The order of the low levels of LiHeH⁴⁺ (triangle with sides R and 3R/2 at 120°, R = 1.25 bohr)

Two electrons move in the continuum around fixed nuclei: H is a distance R from He and Li is 3R/2 from it, at an angle of 120°, where R = 1.25. In atomic units Ĥ = h₁ + h₂ + 1/r₁₂, with h = −∇²/2 − 1/r_H − 2/r_He − 3/r_Li. Energies omit the nuclear repulsion, 2/1.25 + 6/1.875 + 3/2.724 ≈ 5.901. The point group is Cs, with H at (1.71, 0, 0), He at (0.61, −0.59, 0) and Li at (−0.98, 0.39, 0). Levels are numbered 1¹A′, 2¹A′, … in each sector. How much of their order can be proved?

Bounds are rounded outwards (lower ones down, upper ones up). Gaps come from the printed numbers.

The states of h below −0.91 are counted by the eigenvalues above 1 of its Birman–Schwinger kernel. Expanding that in 1950 Sturmians, with a bound on the rest, shows that eigenvalue number 28 is at most 0.972, so there are only 27: 18×a′ + 9×a″. Gaussian orbitals |i⟩ approximate those, and 10×a′ + 4×a″ more allow for correlation. Bounds on their residuals prove h ≥ Σ eᵢ|i⟩⟨i| − 0.91(1 − P), where P projects on all 41. These are the main ones used below, with their radius about the centre of charge, their mean inverse distance from each kind of centre (which shows where they sit) and their e:

orbital | √⟨r²⟩ | ⟨1/r_H⟩ | ⟨1/r_He⟩ | ⟨1/r_Li⟩ | e
1a′ | 1.17 | 0.38 | 0.56 | 2.96 | −5.956
2a′ | 1.14 | 0.84 | 2.02 | 0.61 | −4.388
3a′ | 1.71 | 0.94 | 0.77 | 0.58 | −2.698
1a″ | 1.64 | 0.46 | 0.63 | 0.73 | −2.544
4a′ | 1.6 | 0.66 | 0.77 | 0.82 | −2.490
5a′ | 2.0 | 0.57 | 0.71 | 0.69 | −2.214

Without repulsion a configuration has its bare energy, the sum of its e. A state with an electron outside P is only known to lie above −5.956 − 0.91 = −6.866, a ceiling on every bound from these orbitals. Bazley's projection restores part of the repulsion: by Cauchy–Schwarz, 1/r₁₂ is at least the operator that is (Q r₁₂ Q)⁻¹ on a set Q of configurations and 0 elsewhere, so that replacement lowers every level. Here Q holds all 1681 products, and the true Ĥ in the same space gives upper bounds (28 s). Each gap is relative to the level's distance below the one-electron ion at −5.953.

level | leading configuration (uncertified) | its bare energy | lower | upper | gap
1¹A′ | (1a′)² 85% | −5.956 − 5.956 = −11.912 | −10.393 | −10.268 | 2.9%
1³A′ | 1a′ 2a′ over 99% | −5.956 − 4.388 = −10.344 | −9.803 | −9.794 | 0.23%
2¹A′ | 1a′ 2a′ 85% | −5.956 − 4.388 = −10.344 | −9.712 | −9.667 | 1.2%
2³A′ | 1a′ 3a′ 93% | −5.956 − 2.698 = −8.654 | −8.163 | −8.149 | 0.64%
3¹A′ | 1a′ 3a′ 90% | −5.956 − 2.698 = −8.654 | −8.146 | −8.129 | 0.78%
1³A″ | 1a′ 1a″ 92% | −5.956 − 2.544 = −8.500 | −7.897 | −7.887 | 0.52%
1¹A″ | 1a′ 1a″ 87% | −5.956 − 2.544 = −8.500 | −7.865 | −7.849 | 0.84%
3³A′ | 1a′ 4a′ 92% | −5.956 − 2.490 = −8.446 | −7.832 | −7.815 | 0.91%
4¹A′ | 1a′ 4a′ 80% | −5.956 − 2.490 = −8.446 | −7.762 | −7.726 | 2.0%
5¹A′ | (2a′)² 86% | −4.388 − 4.388 = −8.776 | −7.687 | −7.621 | 4.0%
4³A′ | 1a′ 5a′ 82% | −5.956 − 2.214 = −8.170 | −7.621 | −7.608 | 0.79%

The same calculation puts every other level at −7.573 or above, so exactly 6·1 + 5·3 = 21 states lie lower, counting each level's spin and spatial degeneracy. The proved order is 1¹A′ < 1³A′ < 2¹A′ < 2³A′ < 3¹A′ < 1³A″ < 1¹A″ < 3³A′ < 4¹A′ < {5¹A′, 4³A′}, with overlapping enclosures in braces. Repulsion puts 4¹A′ below 5¹A′, although 1a′ 4a′ starts 0.330 above (2a′)².

Separate Temple–Lehmann bounds with correlated Gaussians narrow 1¹A′ to [−10.277495, −10.277362], 1³A′ to [−9.7950860, −9.7950425] and 1³A″ to [−7.889218, −7.888352].

Where one configuration makes up at least half of both a triplet and a singlet of the same symmetry, the best of these enclosures test Hund's rule. The means are those of the pure configuration in each spin:

configuration | levels | ⟨r₁₂⟩ | ⟨1/r₁₂⟩ | singlet − triplet | lower level
1a′ 2a′ | 1³A′, 2¹A′ | 1.97, 1.91 | 0.555, 0.635 | [0.0830425, 0.1280860] | triplet
1a′ 3a′ | 2³A′, 3¹A′ | 2.18, 2.13 | 0.548, 0.603 | [0.003, 0.034] | triplet
1a′ 1a″ | 1³A″, 1¹A″ | 1.78, 1.69 | 0.670, 0.765 | [0.023352, 0.040218] | triplet
1a′ 4a′ | 3³A′, 4¹A′ | 1.86, 1.78 | 0.675, 0.826 | [0.053, 0.106] | triplet